Squares of spin sums for a Heisenberg magnet on a graph of six sites and twelve bonds

Site i has spin sᵢ and spin vector Sᵢ (ħ = 1). Enclose the lowest eigenvalue E₀ of
  (a) H = 4S₁·S₂ + 4S₁·S₃ + 4S₁·S₄ + 4S₁·S₅ + S₂·S₅ + 4S₂·S₆ + 2S₃·S₄ + S₃·S₅ + 4S₃·S₆ + S₄·S₅ + 4S₄·S₆ + 4S₅·S₆, with all spins 5/2
  (b) H = S₁·S₂ + S₁·S₃ + S₁·S₄ + S₁·S₅ + S₂·S₅ + S₂·S₆ + S₃·S₄ + S₃·S₅ + S₃·S₆ + S₄·S₅ + S₄·S₆ + S₅·S₆, with all spins 2

Bounds are rounded outwards (lower ones down, upper ones up). Percentages come from the rounded numbers as printed.

(a) Each Sᵢ² is a number, so any diagonal may be added to the matrix of couplings. The diagonal (16, 7, 5, 5, 5, 16) makes it positive semidefinite:
  2H + 16S₁² + 7S₂² + 5S₃² + 5S₄² + 5S₅² + 16S₆² = (1/7)(4S₁ + 7S₂ + S₅ + 4S₆)² + (1/5)(4S₁ + 5S₃ + 2S₄ + S₅ + 4S₆)² + (3/35)(4S₁ + 7S₄ + S₅ + 4S₆)² + (8/7)(S₁ + 2S₅ + S₆)² + 8(S₁ − S₆)².
So E₀ ≥ −[16·(35/4) + 7·(35/4) + 5·(35/4) + 5·(35/4) + 5·(35/4) + 16·(35/4)]/2 = −945/4 = −236.25. Not every square can vanish:
  (S₁ + 2S₅ + S₆)² ≥ 5. With A = S₁ + S₆ and B = S₅ it equals 2(A + B)² − A² + 2B², which is least when A + B, A and B have the spins 3/2, 4 and 5/2.
  (S₁ − S₆)² ≥ 5. With A = S₁ and B = S₆ it equals −(A + B)² + 2A² + 2B², which is least when the spins are 5, 5/2 and 5/2.
This adds [(8/7)·5 + 8·5]/2, and E₀ ≥ −5975/28 ≥ −213.3929.

For an upper bound, take coherent spins in a plane, with sites 1 to 6 at 0°, 180°, 180°, 180°, 180°, 0°. Each bond gives its coupling times sᵢsⱼ times a cosine. Leaving out any zeros, ⟨H⟩ = 25·(−1) + 25·(−1) + 25·(−1) + 25·(−1) + 25/4 + 25·(−1) + 25/2 + 25/4 + 25·(−1) + 25/4 + 25·(−1) + 25·(−1) = −675/4 = −168.75. For classical vectors of lengths sᵢ the same identity gives H ≥ −675/4, so this is a classical ground state.

To do better, take the state with
  S₂ + S₃ + S₄ + S₅ (spin 10) and S₁ + S₆ (spin 5) coupled to spin 5 up, with scalar product −55 and ⟨S₁ᶻ⟩ = ⟨S₆ᶻ⟩ = −25/12, ⟨S₂ᶻ⟩ = ⟨S₃ᶻ⟩ = ⟨S₄ᶻ⟩ = ⟨S₅ᶻ⟩ = 55/24
In a group of sites at its largest spin p, Sᵢ acts as sᵢ/p times the group's spin, and an inner bond gives sᵢsⱼ. The moments follow from a rule: if spins p and q are coupled to total spin S with Sᶻ = S, the first has the mean z component [S(S+1) + p(p+1) − q(q+1)]/(2S + 2). This gives ⟨H⟩ = 4·(−55/8) + 4·(−55/8) + 4·(−55/8) + 4·(−55/8) + 25/4 + 4·(−55/8) + 2·(25/4) + 25/4 + 4·(−55/8) + 25/4 + 4·(−55/8) + 4·(−55/8) = −755/4 = −188.75.

Hence −213.3929 ≤ E₀ ≤ −188.75, a gap of 13% of the trial energy's depth below the spectrum's mean (at 0).

(b) The diagonal (2, 3, 2, 2, 1, 2) makes the couplings positive semidefinite:
  2H + 2S₁² + 3S₂² + 2S₃² + 2S₄² + S₅² + 2S₆² = (1/3)(S₁ + 3S₂ + S₅ + S₆)² + (1/2)(S₁ + 2S₃ + S₄ + S₅ + S₆)² + (1/6)(S₁ + 3S₄ + S₅ + S₆)² + (S₁ − S₆)².
So E₀ ≥ −[2·6 + 3·6 + 2·6 + 2·6 + 6 + 2·6]/2 = −36. Also
  (S₁ + 3S₂ + S₅ + S₆)² ≥ 12. With A = S₁ + S₅ + S₆ and B = S₂ it equals 3(A + B)² − 2A² + 6B², which is least when the spins are 3, 5 and 2.
  (S₁ + 2S₃ + S₄ + S₅ + S₆)² ≥ 4. With A = S₁ + S₄ + S₅ + S₆ and B = S₃ it equals 2(A + B)² − A² + 2B², which is least when the spins are 1, 3 and 2.
  (S₁ + 3S₄ + S₅ + S₆)² ≥ 12. With A = S₁ + S₅ + S₆ and B = S₄ it equals 3(A + B)² − 2A² + 6B², which is least when the spins are 3, 5 and 2.
  (S₁ − S₆)² ≥ 4. With A = S₁ and B = S₆ it equals −(A + B)² + 2A² + 2B², which is least when the spins are 4, 2 and 2.
This adds [(1/3)·12 + (1/2)·4 + (1/6)·12 + 4]/2, and E₀ ≥ −30.

For an upper bound, take coherent spins in a plane, with sites 1 to 6 at 0°, 180°, 180°, 180°, 0°, 0°. Then ⟨H⟩ = 4·(−1) + 4·(−1) + 4·(−1) + 4 + 4·(−1) + 4·(−1) + 4 + 4·(−1) + 4·(−1) + 4·(−1) + 4·(−1) + 4 = −24. For classical vectors the same identity gives H ≥ −24, so this is a classical ground state.

To do better, take the state with
  S₁ + S₅ + S₆ (spin 6) and S₂ + S₃ + S₄ (spin 6) coupled to spin 0, with scalar product −42
This gives ⟨H⟩ = −14/3 − 14/3 − 14/3 + 4 − 14/3 − 14/3 + 4 − 14/3 − 14/3 − 14/3 − 14/3 + 4 = −30. The bounds meet, so E₀ = −30.